Confining the equilibrium size of ¹Σ⁺ in two electrons on charges 3/4, 3/2 and 1/2 (line)

Two electrons move in the continuum around fixed point charges: X(1), X(2) and X(3) lie on a line in that order, with spacing R. In atomic units Ĥ = h₁ + h₂ + 1/r₁₂ + C/R, with h = −∇²/2 − (3/4)/r_X(1) − (3/2)/r_X(2) − (1/2)/r_X(3). Here C/R is the centres' exact repulsion, so C is (3/4)/1 + (9/8)/1 + (3/8)/2 = 2.0625. The point group is C∞v, of whose rotations about the z axis only multiples of 45° are used to sort the states. E(R) is the lowest level in ¹Σ⁺ (totally symmetric). Where is its minimum, with the shape held fixed?

Bounds are rounded outwards (lower ones down, upper ones up), and each chord's constant term comes from its rounded slope. Gaps and the percentage come from the printed numbers, and the gaps are rounded up.

At each size, h is replaced by certified lower bounds on its levels, and 1/r₁₂ by the smaller (Q r₁₂ Q)⁻¹ on a set Q of orbital pairs. That is Bazley's lower bound on E, and it also gives a ρ below the next level. A normalized ψ of K correlated Gaussians gives the upper bound λ, with residual r = (Ĥ − λ)ψ. For a shift c that makes Ĥ + c positive, (Ĥ − E)(Ĥ − ρ)/(Ĥ + c) ≥ 0. This weighted form of Temple's inequality puts E within the gap μ(ρ + c)/(ρ − λ) of λ, for a certified μ ≥ ⟨r|(Ĥ + c)⁻¹|r⟩, rounded up far enough to cover the rounding of λ. An uncertified scan with a small basis locates the well and guides the choice of sizes. At R = 1.68, where ρ = −1.109 and c = 5.973:

K | λ | weighted gap
8 | −1.675 | 0.0244·4.864/0.566 ≤ 0.210
16 | −1.6868 | 0.00588·4.864/0.5778 ≤ 0.0495
32 | −1.68900 | 0.00112·4.864/0.58000 ≤ 0.00940
64 | −1.68939 | 0.000127·4.864/0.58039 ≤ 0.00107
128 | −1.6894354 | 1.05×10⁻⁵·4.864/0.5804354 ≤ 0.0000880
256 | −1.68943886 | 1.20×10⁻⁶·4.864/0.58043886 ≤ 0.00001006

The well's lowest upper bound is U = −1.68943886, at R = 1.68. Other sizes, each with its own c, can do with fewer Gaussians where they lie well above that:

R | Bazley | ρ | K | λ | weighted gap | best lower bound L | seconds
0.5 | −0.4970 | 0.843 | 8 | −0.437 | 0.0263·7.118/1.280 ≤ 0.147 | −0.4970 | 4.6
1.05 | −1.6152 | −0.724 | 32 | −1.57827 | 0.00106·5.312/0.85427 ≤ 0.00660 | −1.58487 | 5.2
1.4 | −1.7090 | −0.993 | 64 | −1.676357 | 0.000124·5.134/0.683357 ≤ 0.000932 | −1.677289 | 6.9
1.56 | −1.7195 | −1.065 | 128 | −1.6875328 | 1.08×10⁻⁵·5.013/0.6225328 ≤ 0.0000870 | −1.6876198 | 13
1.625 | −1.7210 | −1.090 | 256 | −1.68909232 | 1.10×10⁻⁶·4.841/0.59909232 ≤ 0.00000889 | −1.68910121 | 41
1.654 | −1.7211 | −1.101 | 256 | −1.6893744 | 1.25×10⁻⁶·4.853/0.5883744 ≤ 0.0000104 | −1.6893848 | 42
1.665 | −1.7211 | −1.104 | 256 | −1.68942254 | 1.12×10⁻⁶·4.858/0.58542254 ≤ 0.00000930 | −1.68943184 | 38
1.68 | −1.7212 | −1.109 | 256 | −1.68943886 | 1.20×10⁻⁶·4.864/0.58043886 ≤ 0.00001006 | −1.68944892 | 38
1.69 | −1.7213 | −1.112 | 256 | −1.68941952 | 1.19×10⁻⁶·4.868/0.57741952 ≤ 0.00001004 | −1.68942956 | 36
1.703 | −1.7211 | −1.116 | 256 | −1.6893597 | 1.19×10⁻⁶·4.873/0.5733597 ≤ 0.0000102 | −1.6893699 | 36
1.735 | −1.7208 | −1.126 | 256 | −1.6890558 | 1.18×10⁻⁶·4.886/0.5630558 ≤ 0.0000103 | −1.6890661 | 33
1.81 | −1.7192 | −1.147 | 128 | −1.6875775 | 9.97×10⁻⁶·4.914/0.5405775 ≤ 0.0000907 | −1.6876682 | 13
1.98 | −1.7130 | −1.187 | 128 | −1.6813449 | 1.03×10⁻⁵·4.772/0.4943449 ≤ 0.0000995 | −1.6814444 | 13
2.4 | −1.6912 | −1.257 | 64 | −1.65814 | 0.000114·4.884/0.40114 ≤ 0.00139 | −1.65953 | 6.1
3.4 | −1.6389 | −1.344 | 64 | −1.60462 | 7.60×10⁻⁵·4.85/0.26062 ≤ 0.00142 | −1.60604 | 7.2
5.5 | −1.5832 | −1.394 | 32 | −1.54648 | 0.000257·5.031/0.15248 ≤ 0.00848 | −1.55496 | 7.3
9.5 | −1.5654 | −1.424 | 32 | −1.51137 | 4.89×10⁻⁵·5.159/0.08737 ≤ 0.00289 | −1.51426 | 5.7

Scaling lengths by R turns R²Ĥ into a kinetic energy plus R times a fixed potential, so R²E is concave and lies above its chords. Between sizes a and b, R²(E − U) is therefore at least its own chord less |U|(R − a)(b − R). Give each size with L > U the reach w = R√((L − U)/|U|), rounded down. By Cauchy–Schwarz, E stays above U between two sizes whose reaches add up to more than the step between them:

R | L − U | w | w + next w, against the step
0.5 | 1.19243886 | 0.42 | 0.681 > 0.55
1.05 | 0.10456886 | 0.261 | 0.379 > 0.35
1.4 | 0.01214986 | 0.118 | 0.1691 > 0.16
1.56 | 0.00181906 | 0.0511 | 0.074 > 0.065
1.625 | 0.00033765 | 0.0229 | 0.03225 > 0.029
1.654 | 0.00005406 | 0.00935 | 0.01274 > 0.011
1.665 | 0.00000702 | 0.00339 | —
1.68 | −0.00001006 | no reach | —
1.69 | 0.00000930 | 0.00396 | 0.01476 > 0.013
1.703 | 0.00006896 | 0.0108 | 0.0365 > 0.032
1.735 | 0.00037276 | 0.0257 | 0.0842 > 0.075
1.81 | 0.00177066 | 0.0585 | 0.1945 > 0.17
1.98 | 0.00799446 | 0.136 | 0.455 > 0.42
2.4 | 0.02990886 | 0.319 | 1.074 > 1
3.4 | 0.08339886 | 0.755 | 2.305 > 2.1
5.5 | 0.13447886 | 1.55 | 4.6 > 4
9.5 | 0.17517886 | 3.05 | —

For small R, uniting the centres and dropping the electrons' repulsion (1s², charge 11/4) gives E ≥ −7.5625 + 2.0625/R, which is at least −0.69 up to R = 0.3. Its reach there is 0.23, and 0.65 > 0.2 joins it to R = 0.5. Over R ≤ 9.5, then, E is lowest between R = 1.665 and 1.69 (±0.75%), which proves a local minimum. The chords there, rounded down to R²E ≥ 4.7310297 − 5.6543633R and 4.7873940 − 5.6879135R, keep E above −1.689475 and −1.689456, so that minimum is in [−1.689475, −1.68943886]. Reaching R = 9.5 from there costs at least 0.17517886. Bazley's bounds alone first exceed U at R = 1.05 and 3.4, going outwards.